Is the CCSD density matrix that of any state? Singlet stannylene (SnH₂) with Sn–H1 at 3 Å, (6e, 6o)

The model geometry, chosen for the singlet, is C2v, with these bond lengths in Å: each Sn–H 1.78. Angle: H1–Sn–H2 90°. From there Sn–H1 is set to 3 Å, the pieces moving rigidly. H is the Coulomb Hamiltonian of 6 electrons in the 6 natural orbitals of a ¹A′ CASSCF/def2-SVP (core potential on Sn) solution, with 9 inner orbitals (6 a′, 3 a″) kept full. This finite model is defined by its integrals in double precision, and its lower bounds say nothing about the continuum.

Orbitals (Cs labels; main atomic weights):
1 (a′): σ(Sn–H2); Sn 5s 42%, H2 1s 42%
2 (a′): on Sn; Sn 5s 48%, Sn 5p 35%
3 (a′): σ(Sn–H1); H1 1s 54%, Sn 5p 45%
4 (a′): σ*(Sn–H1); Sn 5p 54%, H1 1s 45%
5 (a″): Sn 5pπ
6 (a′): σ*(Sn–H2); Sn 5p 47%, H2 1s 43%

The determinant Φ with occupations |222000⟩ lies at −214.3607 hartree. E is H's lowest singlet eigenvalue, in millihartree (mEh) from there, and −E will be called the correlation energy. Which positivity conditions do the CCSD moments break, and does that take the CCSD energy below E?

Energy bounds are rounded outwards (lower ones down, upper ones up), and the Hartree–Fock, MP2, CCSD and CCSD(T) energies towards E. The bounds' gaps, and the percentages that follow, come from the printed numbers.

⟨H⟩ is linear in the one- and two-electron density matrices (the moments), so its minimum under conditions that every state obeys is a lower bound, here certified in interval arithmetic. The minimizing moments are called the optimum. With annihilators a, occupations n = a†a and their total N, ⟨B†B⟩ ≥ 0 for any linear combination B of monomials aa (D), a†a† (Q) or a†a (G). For aaa (T1) or a†aa (T2), the three-electron terms cancel in ⟨B†B + BB†⟩ ≥ 0. The moments are spin-invariant, and obey the sum rules ⟨X(N − 6)⟩ = ⟨XS_z⟩ = 0 for X = 1 or a†a.

Full CI (100 ¹A′ functions) gives a state Ψ with the leading weights |222000⟩ 0.821, |220200⟩ 0.135, |202020⟩ 0.015, |112002⟩ 0.0052, |022002⟩ 0.0052, |112020⟩ 0.0038. Ψ proves E ≤ −88.676 and is numerically exact, so a lower bound's gap to that is its own slack. MP2, CCSD (iterated from the CISD amplitudes) and CCSD(T) are floating-point values for the same H, on the restricted Hartree–Fock solution that Φ relaxes to. Its HOMO–LUMO gap is 0.33 hartree. In mEh from Φ, it lies at −1.562, MP2 at −48.657, CCSD at −88.574 and CCSD(T) at −88.639.

The CCSD moments are symmetrized matrix elements between its left (Λ) and right states. They obey the sum rules and give its energy, but since the two states differ, squares need not be positive. Like the optima, they are uncertified. In this selection, n with no arrow counts both spins, and S is an orbital's spin.
rounded mean of | Ψ | CCSD | DQG+T1+T2 | DQG
n₁ | 1.974 | 1.974 | 1.974 | 1.968
n₂ | 1.942 | 1.943 | 1.942 | 1.935
n₃ | 1.714 | 1.715 | 1.714 | 1.708
n₄ | 0.285 | 0.285 | 0.285 | 0.291
n₅ | 0.050 | 0.049 | 0.051 | 0.059
n₆ | 0.035 | 0.035 | 0.035 | 0.038
a†₄↑a†₄↓a₃↓a₃↑ | −0.347 | −0.347 | −0.347 | −0.347
a†₅↑a†₅↓a₂↓a₂↑ | −0.131 | −0.130 | −0.131 | −0.139
a†₆↑a†₆↓a₁↓a₁↑ | −0.078 | −0.078 | −0.078 | −0.087
S₁·S₂ | −0.008 | −0.008 | −0.008 | −0.006

An eigenvalue is the least value of a condition's mean square over B with coefficients of norm 1. For the CCSD moments:
condition | eigenvalue | its operator B
D | −0.00040 | 0.76 a₅↓a₅↑ − 0.56 a₄↓a₄↑ − 0.22 a₃↓a₃↑ − 0.11 a₆↓a₄↑ + 0.11 a₆↑a₄↓ + …
Q | −0.00035 | 0.50 a†₂↑a†₃↓ − 0.50 a†₂↓a†₃↑ − 0.41 a†₂↑a†₂↓ + 0.27 a†₁↑a†₂↓ − 0.27 a†₁↓a†₂↑ + …
G | −0.00034 | 0.41 a†₁↑a₆↑ − 0.41 a†₁↓a₆↓ + 0.38 a†₃↑a₄↑ − 0.38 a†₃↓a₄↓ − 0.34 a†₂↑a₄↑ + …
T1 | −0.00003 | 0.84 a₄↓a₄↑a₃↑ + 0.20 a₄↓a₄↑a₁↑ + 0.18 a₅↓a₅↑a₂↑ + 0.18 a₄↑a₃↓a₂↑ − 0.16 a₆↓a₆↑a₁↑ + …
T2 | −0.0021 | 0.48 n₄↑a₃↑ + 0.47 n₄↓a₃↑ − 0.42 a†₃↓a₄↓a₄↑ − 0.26 n₃↓a₃↑ + 0.25 n₅↑a₂↑ + …

CCSD violates D, for example on orbitals 4 [σ*(Sn–H1)] and 5 [Sn 5pπ]. For B = a₅↑a₄↑, B†B = n₄↑n₅↑ has the mean 0.003397 in Ψ, but −0.000015 in CCSD.

CCSD violates Q, for example on orbitals 2 [on Sn] and 3 [σ(Sn–H1)]. For B = a†₂↑a†₃↑, B†B = (1−n₂↑)(1−n₃↑) = 1 − n₂↑ − n₃↑ + n₂↑n₃↑ has the mean 0.004016 in Ψ, but −0.000017 in CCSD.

CCSD violates G, for example on orbitals 2 [on Sn], 3 [σ(Sn–H1)] and 5 [Sn 5pπ]. Take B₁ = a†₂↑a₅↑ and B₂ = a†₃↑a₅↑.
rounded mean of | Ψ | CCSD
B₁†B₁ = (1−n₂↑)n₅↑ = n₅↑ − n₂↑n₅↑ | 0.021162 | 0.020626
B₂†B₂ = (1−n₃↑)n₅↑ = n₅↑ − n₃↑n₅↑ | 0.004576 | 0.001014
B₁†B₂ = −n₅↑a†₃↑a₂↑ | 0.004545 | 0.004614
In the last column the cross term's size exceeds the Cauchy–Schwarz limit √(0.020626×0.001014) = 0.004573. For B = 2B₁ − 9B₂, ⟨B†B⟩ = 4×0.020626 + 81×0.001014 − 36×0.004614 = −0.001466, against 0.291684 in Ψ.

The lower bounds L are:
conditions | L | gap over −E | seconds
DQ | −119.721 | 35% | 0.03
DQG | −92.701 | 4.5% | 0.05
DQG+T1 | −89.539 | 0.97% | 0.09
DQG+T1+T2 | −88.703 | 0.030% | 0.5
Each comes with an identity ⟨H⟩ − L = a sum of squares, which holds for any moments that obey the sum rules. Split by condition, the certificates found give, in mEh:
certificate | moments | D | Q | G | T1 | T2 | rounding | ⟨H⟩ − L
DQ | Ψ | 15.110 | 15.933 | – | – | – | 0.002 | 31.045
DQ | CCSD | 15.135 | 16.011 | – | – | – | 0.001 | 31.147
DQG | Ψ | 0.473 | 0.633 | 2.917 | – | – | 0.002 | 4.025
DQG | CCSD | 0.425 | 0.719 | 2.982 | – | – | 0.001 | 4.127
DQG+T1 | Ψ | 0.013 | 0.131 | 0.200 | 0.517 | – | 0.002 | 0.863
DQG+T1 | CCSD | 0.043 | 0.158 | 0.237 | 0.526 | – | 0.001 | 0.965
DQG+T1+T2 | Ψ | 0.002 | 0.003 | 0.002 | 0.001 | 0.019 | 0.000 | 0.027
DQG+T1+T2 | CCSD | 0.020 | 0.025 | 0.001 | 0.002 | 0.082 | −0.001 | 0.129

CCSD is at least 0.102 mEh above E (about 0.12% of −E), although no state has its moments. CCSD(T) is at least 0.037 mEh above E (about 0.042% of −E). MP2 is at least 40.019 mEh above E (about 45% of −E).